Completing the square for LiH₄⁶⁺ as a centred trigonal pyramid

Nucleus 1 (charge 1) is at (0,0,0); nuclei 2–4 (charge 1) are at height z = 0, 1 from the z axis, at azimuths 0°, 120° and 240°; nucleus 5 (charge 3) is at (0,0,1.2). They are held fixed. An electron in ℝ³, at distances r₁, …, r₅ from them, has H = −½Δ − 1/r₁ − 1/r₂ − 1/r₃ − 1/r₄ − 3/r₅ in atomic units. We bound its ground energy E from below by an inequality that holds point by point.

Bounds are rounded outwards (lower ones down, upper ones up). Gaps, and the percentages of them closed, come from the printed numbers.

For any real vector field F, ‖∇ψ + Fψ‖² ≥ 0 shows that E is at least the infimum of W = V + ½div F − ½|F|², V being H's potential. With unit vectors uᵢ pointing away from the nuclei, div uᵢ = 2/rᵢ. So F = u₁ + u₂ + u₃ + u₄ + 3u₅ cancels V exactly, but reaches |F| = 7 far away and proves only E ≥ −24.5.

The point group C₃v makes the sites within {2–4} equivalent. The distances are
site | to 1 | to 2 | to 3 | to 4 | to 5
1 | 0 | 1 | 1 | 1 | 1.2
2 | 1 | 0 | 1.73 | 1.73 | 1.56
5 | 1.2 | 1.56 | 1.56 | 1.56 | 0

Keep those cusps but let F = Σ fᵢuᵢ weaken with tᵢ = rᵢ/(rᵢ + 1.2). Then V + ½div F = Σ [(fᵢ − Zᵢ)/rᵢ + ½uᵢ·∇fᵢ], Zᵢ being the charges. Tuning the coefficients, and then searching among round ones nearby, gives
f₁ = 1 − t₁ − 2.5t₁² + t₁(t₂+t₃+t₄) + 8t₁t₅,
f₂ = 1 − 2.5t₂ − 4.5t₂² + 3.5t₂t₁ + t₂(t₃+t₄) − 2.5t₂t₅,
f₅ = 3 − 3.5t₅ − 3.5t₅² + 5t₅t₁ + t₅(t₂+t₃+t₄),
and the others by symmetry. Far away every t is 1, so Σ fᵢ = 8.5 + 3×(−3) + 4 = 3.5 and W = −6.125. At some nearer points, in floating point, with W from the two rounded columns before it:
point | all tᵢ | all fᵢ | V + ½div F | ½F² | W
centroid | 0.17 0.46 0.46 0.46 0.44 | 1.59 −0.93 −0.93 −0.93 1.74 | −6.978 | 0.322 | −7.300
midway 1–2 | 0.29 0.29 0.52 0.52 0.52 | 2.11 0.10 −1.26 −1.26 1.70 | −5.560 | 1.508 | −7.068
midway 1–5 | 0.33 0.49 0.49 0.49 0.33 | 1.77 −0.68 −0.68 −0.68 2.49 | −5.890 | 1.556 | −7.446
midway 2–5 | 0.39 0.39 0.55 0.55 0.39 | 2.05 −0.10 −0.99 −0.99 2.44 | −4.976 | 1.954 | −6.930
midway 2–3 | 0.29 0.42 0.42 0.56 0.52 | 2.12 −0.54 −0.54 −1.46 1.72 | −5.279 | 2.141 | −7.420
At a nucleus W stays finite, but can depend on the direction of approach: −7.22 ± 0.02 at 1, −5.73 ± 1.28 at 2 and −6.86 ± 0.31 at 5. The lowest value that a search finds is −7.625, at the distances 1.3, 1.6, 1.6, 1.9, 0.34 from the nuclei. Points prove nothing between them, so interval arithmetic covers space, up to symmetry, with about 50000 boxes, and proves W ≥ −7.63 in all of them and beyond. Hence E ≥ −7.63.

W is concave in the coefficients, so tuning them is a convex problem. The proved floors below come from unrounded coefficients, tuned with a penalty on their size and a margin far away to spare boxes; the last column is the optimum without those, on sample points and uncertified. If ten million boxes give no proof, the penalty is raised, and the table counts only the last try. Gaps are measured from the top of −7.361 ≤ E ≤ −7.327, which 16 Sturmian shells give in 2.1 s.
terms in fᵢ | coefficients | E ≥ | gap/(−E) | boxes | time | optimum
tᵢ | 3 | −10.4 | 42% | 2000 | 0.2 s | −10.3
up to tᵢ² | 6 | −9.05 | 24% | 50000 | 0.3 s | −8.98
up to tᵢ⁴ | 12 | −7.77 | 6.0% | 6000000 | 6.9 s | −7.67
up to tᵢ², tᵢtⱼ | 13 | −7.5 | 2.4% | 1000000 | 4.6 s | −7.49
up to tᵢ³, tᵢtⱼ | 16 | −7.46 | 1.8% | 1000000 | 4.5 s | −7.44
up to tᵢ⁴, tᵢtⱼ, tᵢ²tⱼ, tᵢtⱼ² | 33 | −7.371 | 0.60% | 2000000 | 8.0 s | −7.354

From the optimum −8.98, two more powers of tᵢ close 79% of the gap, and the products tᵢtⱼ instead close 90%. Leaving out one product and its symmetric partners lowers the optimum −7.49 to −7.63 for t₁t₅ (1.2 apart), −7.56 for t₁t₂ (1 apart) and −7.56 for t₂t₅ (1.56 apart), but widens the fourth row's optimal gap by under a fifth for t₂t₃ (1.73 apart).